A sum of squares for a compass model in a field on an infinite chain of period two

Each site has a spin ½ with Pauli matrices X, Y, Z, and a string is a product of these. H is the sum of h over all shifts of the site numbers by multiples of 2. Enclose the ground-state energy per cell, e₀, for
  (a) h = −Z₁Z₂ − 3X₂X₃ − Z₁ − Z₂
  (b) h = 4X₁X₂ + 2Z₂Z₃ − 2X₁ − X₂
  (c) h = −4X₁X₂ − Z₂Z₃ − Y₁ − Y₂

Bounds are rounded outwards (lower ones down, upper ones up). Unless stated otherwise, percentages come from the rounded numbers as printed.

(a) Giving each term its own lowest eigenvalue, e₀ ≥ −6. The aim is to write the energy as a constant plus squares A†A, whose means cannot be negative. H is unchanged by shifts. Average the ground state over them, and write ≃ between operators that then have equal means. In A†A, two strings with real coefficients leave a cross term only if they commute, and a relative factor i reverses that. Take
  A₁ = 11 − 9X₂X₃ − 6Z₃ − iY₂X₃ − iZ₁Y₂X₃ − iZ₃Y₄X₅
    A₁†A₁ = 241 − 198X₂X₃ − 132Z₃ − 18Z₂ − 18Z₁Z₂ + 18X₂Y₃Y₄X₅ − 12Y₂Y₃ − 12Z₁Y₂Y₃ + 2Z₁ ≃ 241 − 198X₂X₃ − 130Z₁ − 18Z₂ − 18Z₁Z₂ + 18X₂Y₃Y₄X₅ − 12Y₂Y₃ − 12Z₁Y₂Y₃
  A₂ = 6 − 3Z₃Z₄ − 2X₄X₅ − 3Z₄ + iX₄Y₅ + 2iX₂Y₃Z₄
    A₂†A₂ = 63 − 36Z₃Z₄ − 24X₄X₅ − 36Z₄ + 18Z₃ + 6Z₃Y₄Y₅ − 12X₂X₃ + 4Z₅ − 8X₂Y₃Y₄X₅ + 6Y₄Y₅ ≃ 63 − 36Z₁Z₂ − 36X₂X₃ − 36Z₂ + 22Z₁ + 6Z₁Y₂Y₃ − 8X₂Y₃Y₄X₅ + 6Y₂Y₃
Let W = A₁†A₁ + 2A₂†A₂, and compare it with the energy term by term:
operator | coefficient in W | in 90h
Z₁Z₂ | −18 + 2·(−36) = −90 | −90
X₂X₃ | −198 + 2·(−36) = −270 | −270
Z₁ | −130 + 2·22 = −86 | −90
Z₂ | −18 + 2·(−36) = −90 | −90
X₂Y₃Y₄X₅ | 18 + 2·(−8) = 2 | 0
Y₂Y₃ | −12 + 2·6 = 0 | 0
Z₁Y₂Y₃ | −12 + 2·6 = 0 | 0
1 | 241 + 2·63 = 367 | 0
So 90h ≃ W − 367 − 4Z₁ − 2X₂Y₃Y₄X₅. As ⟨W⟩ ≥ 0 and no string's mean exceeds 1 in size, e₀ ≥ (−367 − 4 − 2)/90 = −373/90 ≥ −4.1445.

For an upper bound, take the state (unnormalized, with Z = 1 on ↑), repeated every two sites:
  3|↑↑⟩ + |↓↓⟩ on sites 2 and 3, with ⟨Z₂⟩ = ⟨Z₃⟩ = 4/5, ⟨X₂X₃⟩ = 3/5
A term's mean is the product of its parts' means in the blocks. This gives ⟨h⟩ = −(4/5)·(4/5) − 3·(3/5) − 4/5 − 4/5 = −4.04.

Hence −4.1445 ≤ e₀ ≤ −4.04, a gap of 2.6% of the trial energy's depth below the spectrum's mean (at 0). A ring of 12 sites gives −4.059 (uncertified). Of the unrounded lower bound's slack in that ring, in shares rounded to add up, the squares in turn hold 24%, 36%, and the leftover terms 40%.

(b) Term by term, e₀ ≥ −9. Average as before. Take
  A₁ = 5 + 6X₃X₄ − 2X₃ − 3X₄ − 2iZ₂Y₃X₄
    A₁†A₁ = 78 + 72X₃X₄ − 56X₃ − 54X₄ + 24Z₂Z₃ − 8Z₂Z₃X₄ ≃ 78 + 72X₁X₂ − 56X₁ − 54X₂ + 24Z₂Z₃ − 8Z₂Z₃X₄
  A₂ = 3 + 6Z₂Z₃ + X₄ + 3iY₂Z₃ + 3iX₁Y₂Z₃
    A₂†A₂ = 64 + 36Z₂Z₃ + 6X₄ + 12Z₂Z₃X₄ + 36X₂ + 36X₁X₂ + 18X₁ ≃ 64 + 36Z₂Z₃ + 42X₂ + 12Z₂Z₃X₄ + 36X₁X₂ + 18X₁
Let W = 3A₁†A₁ + 2A₂†A₂:
operator | in W | in 72h
X₁X₂ | 3·72 + 2·36 = 288 | 288
Z₂Z₃ | 3·24 + 2·36 = 144 | 144
X₁ | 3·(−56) + 2·18 = −132 | −144
X₂ | 3·(−54) + 2·42 = −78 | −72
Z₂Z₃X₄ | 3·(−8) + 2·12 = 0 | 0
1 | 3·78 + 2·64 = 362 | 0
So 72h ≃ W − 362 − 12X₁ + 6X₂. Thus e₀ ≥ (−362 − 12 − 6)/72 = −95/18 ≥ −5.2778.

For an upper bound, start from the uniform mixture with X₁ = 1, X₁X₂ = −1, repeated every two sites. With c = cos θ and s = sin θ, U = exp(iθG/2) has U†PU = cP + i·sPG if P anticommutes with G. Apply U, with all its repeats, for
  G = Z₂Y₃, c₁ = 40/41, s₁ = −9/41
Only products of the fixed strings have nonzero means in the starting state, so ⟨X₁X₂⟩ = −c₁² = −1600/1681, ⟨Z₂Z₃⟩ = s₁ = −9/41, ⟨X₁⟩ = c₁ = 40/41, ⟨X₂⟩ = −c₁ = −40/41. This gives ⟨h⟩ = 4·(−1600/1681) + 2·(−9/41) − 2·(40/41) + 40/41 = −8778/1681 ≤ −5.2218.

Hence −5.2778 ≤ e₀ ≤ −5.2218, a gap of 1.1% of the trial energy's depth below the spectrum's mean (at 0). A ring of 12 sites gives −5.224. The squares hold 41%, 47%, and the leftover terms 12%.

(c) Term by term, e₀ ≥ −7. Average as before. Take
  A₁ = 7 − 4X₁X₂ − 4Z₂Z₃ − 4Y₂ − iZ₁X₂ − iZ₂X₃ + 3iZ₂Y₃X₄
    A₁†A₁ = 108 − 56X₁X₂ − 56Z₂Z₃ − 56Y₂ + 8Y₁ + 8X₁Y₂X₃ − 24X₁Y₂Y₃X₄ − 8Z₁Y₂Z₃ − 8Y₃ − 24X₃X₄ + 8Z₁Z₂ − 8X₂X₃ + 24X₂Y₃X₄ ≃ 108 − 80X₁X₂ − 56Z₂Z₃ − 56Y₂ + 8X₁Y₂X₃ − 24X₁Y₂Y₃X₄ − 8Z₁Y₂Z₃ + 8Z₁Z₂ − 8X₂X₃ + 24X₂Y₃X₄
  A₂ = 10 − 9X₃X₄ − 3Y₃ + iX₂Z₃ + iX₃Z₄ − iX₁Y₂Z₃ − iX₃Y₄Z₅
    A₂†A₂ = 194 − 180X₃X₄ − 60Y₃ − 18X₂Y₃X₄ − 18Y₄ + 18X₁Y₂Y₃X₄ − 18Z₄Z₅ + 6X₂X₃ − 6Z₃Z₄ − 6X₁Y₂X₃ + 6Z₃Y₄Z₅ ≃ 194 − 180X₁X₂ − 60Y₁ − 18X₂Y₃X₄ − 18Y₂ + 18X₁Y₂Y₃X₄ − 18Z₂Z₃ + 6X₂X₃ − 6Z₁Z₂ − 6X₁Y₂X₃ + 6Z₁Y₂Z₃
Let W = 3A₁†A₁ + 4A₂†A₂:
operator | in W | in 240h
X₁X₂ | 3·(−80) + 4·(−180) = −960 | −960
Z₂Z₃ | 3·(−56) + 4·(−18) = −240 | −240
Y₁ | 4·(−60) = −240 | −240
Y₂ | 3·(−56) + 4·(−18) = −240 | −240
X₁Y₂X₃ | 3·8 + 4·(−6) = 0 | 0
X₁Y₂Y₃X₄ | 3·(−24) + 4·18 = 0 | 0
Z₁Y₂Z₃ | 3·(−8) + 4·6 = 0 | 0
Z₁Z₂ | 3·8 + 4·(−6) = 0 | 0
X₂X₃ | 3·(−8) + 4·6 = 0 | 0
X₂Y₃X₄ | 3·24 + 4·(−18) = 0 | 0
1 | 3·108 + 4·194 = 1100 | 0
So 240h ≃ W − 1100. As ⟨W⟩ ≥ 0, e₀ ≥ −55/12 ≥ −4.5834.

For an upper bound, take the state, repeated every two sites:
  −i|↑↑⟩ + 4|↑↓⟩ + 4|↓↑⟩ + i|↓↓⟩ on sites 1 and 2, with ⟨Y₁⟩ = ⟨Y₂⟩ = 8/17, ⟨Z₁⟩ = ⟨Z₂⟩ = 0, ⟨X₁X₂⟩ = 15/17
This gives ⟨h⟩ = −4·(15/17) − 8/17 − 8/17 = −76/17 ≤ −4.4705.

Hence −4.5834 ≤ e₀ ≤ −4.4705, a gap of 2.5% of the trial energy's depth below the spectrum's mean (at 0). A ring of 12 sites gives −4.540. The squares hold 67%, 33%.